Classical spins with compass, Dzyaloshinskii–Moriya and off-diagonal terms on the square lattice, with J₁, K₁, D₁ and Γ₂

The infinite square lattice consists of the integer points (x, y), with metric R² = x² + y². Each site has a classical unit vector S in three dimensions, and each pair of class 1 has the energy J₁ S·S′ + K₁(n·S)(n·S′) + D₁ n·(S×S′) and each pair of class 2 has the energy −Γ₂ n_αn_β(S_αS′_β + S_βS′_α). For the separation (x, y) from S to S′, n is the shortest integer vector along (x, y, 0), and α, β are the axes on which n is not zero.

class | R² | example | pairs per site
1 | 1 | (0,0) to (1,0) | 2
2 | 2 | (0,0) to (1,1) | 2

Bound the ground-state energy per site, E₀, for (J₁, K₁, D₁, Γ₂) = (−3, 4, 5, −1), (−5, −6, 3, −2), (2, −3, −1, −2) and (4, −3, 2, 2).

Decimal bounds are rounded outwards (lower ones down, upper ones up). Gaps come from the printed bounds.

The Luttinger–Tisza method relaxes |S| = 1 on every site to ⟨|S|²⟩ = 1 on average. The energy is then a quadratic form in Fourier modes, so E₀ ≥ min λ(k), where λ is the lowest eigenvalue of Λ = ½ Σ M e^(ik·r), summed over the separations r, with M the matrix of a bond S·MS′. Here k·r = ux + vy. The nonzero upper entries are
Λ(x,x) = J₁(cos u + cos v) + K₁ cos u
Λ(x,y) = 2Γ₂ sin u sin v
Λ(x,z) = −D₁ i sin v
Λ(y,y) = J₁(cos u + cos v) + K₁ cos v
Λ(y,z) = D₁ i sin u
Λ(z,z) = J₁(cos u + cos v)

Symmetric points of the zone, with some exact eigenvalues, are:
k₁ = (0°, 0°): 2J₁, 2J₁ + K₁ (×2)
k₂ = (180°, 0°): −K₁, 0, K₁
k₃ = (180°, 180°): −2J₁ − K₁ (×2), −2J₁

For (−3, 4, 5, −1), the largest singular value of M is √34 in class 1 and 1 in class 2, so term by term E₀ ≥ −2·√34 − 2·1 ≥ −13.67.
In floating point, λ = −6, −4, 2 at the symmetric points. The least found is −7.7159, at k = (50.5°, 50.5°). A grid of N steps along each reciprocal period misses at most B(2π/N)²/8, where B sums bounds on Λ's second derivatives in those phases. With B = 20, the grids N = 8, 64, 8192 (refined only where needed, in interval arithmetic) have the least λ = −7.6823, −7.7159, −7.71589, and so prove E₀ ≥ −9.3, −7.740, −7.7159. The eigenvector there is elliptical, with axis ratio 0.71.
Coplanar spins, optimized in the 7-site cell with periods (1,1), (−3,4) (directions not listed), have energies per site, coupling by coupling, of (−3.6587, 0.9841, −5.4070, 0.4931) and E ≤ −7.5885. So −7.7159 ≤ E₀ ≤ −7.5885. Relative to the size of the upper bound, the gaps were 80% (terms) and 1.7% (Luttinger–Tisza).

For (−5, −6, 3, −2), the largest singular value of M is 11 in class 1 and 2 in class 2, so term by term E₀ ≥ −2·11 − 2·2 = −26.
Here λ = −16, −6, 10 at the symmetric points. The least found is −16, at k₁. With B = 30, the grids N = 8, 64, 8192 each have the least λ = −16, and so prove E₀ ≥ −18.4, −16.037, −16.0001.
Parallel spins along (1,0,0) have energies (−10, −6, 0, 0) and E = −16. So −16.0001 ≤ E₀ ≤ −16. The gaps were 63% (terms) and 0.00063% (Luttinger–Tisza, all from the grid and rounding).

For (2, −3, −1, −2), the largest singular value of M is √5 in class 1 and 2 in class 2, so term by term E₀ ≥ −2·√5 − 2·2 ≥ −8.48.
Here λ = 1, −3, −4 at the symmetric points. The least found is −4.0625, at k = (97.2°, 97.2°). With B = 14, the grids N = 8, 64, 8192 have the least λ = −4, −4.0596, −4.0625, and so prove E₀ ≥ −5.1, −4.077, −4.0626. The eigenvector there is linearly polarized.
Noncoplanar spins, optimized in the 36-site cell with periods (4,0), (2,9) (directions not listed), have energies (−0.3468, 0.2509, −0.0003, −3.9343) and E ≤ −4.0305. So −4.0626 ≤ E₀ ≤ −4.0305. The gaps were 110% (terms) and 0.80% (Luttinger–Tisza).

For (4, −3, 2, 2), the largest singular value of M is √20 in class 1 and 2 in class 2, so term by term E₀ ≥ −2·√20 − 2·2 ≥ −12.95.
Here λ = 5, −3, −8 at the symmetric points. The least found is −8, at k₃. With B = 20, the grids N = 8, 64, 8192 each have the least λ = −8, and so prove E₀ ≥ −9.6, −8.025, −8.0001.
Collinear spins with periods (1,1), (1,−1), pointing along [0,0,1] at (0,0); [0,0,−1] at (1,0), have energies (−8, 0, 0, 0) and E = −8. So −8.0001 ≤ E₀ ≤ −8. The gaps were 62% (terms) and 0.0013% (Luttinger–Tisza, all from the grid and rounding).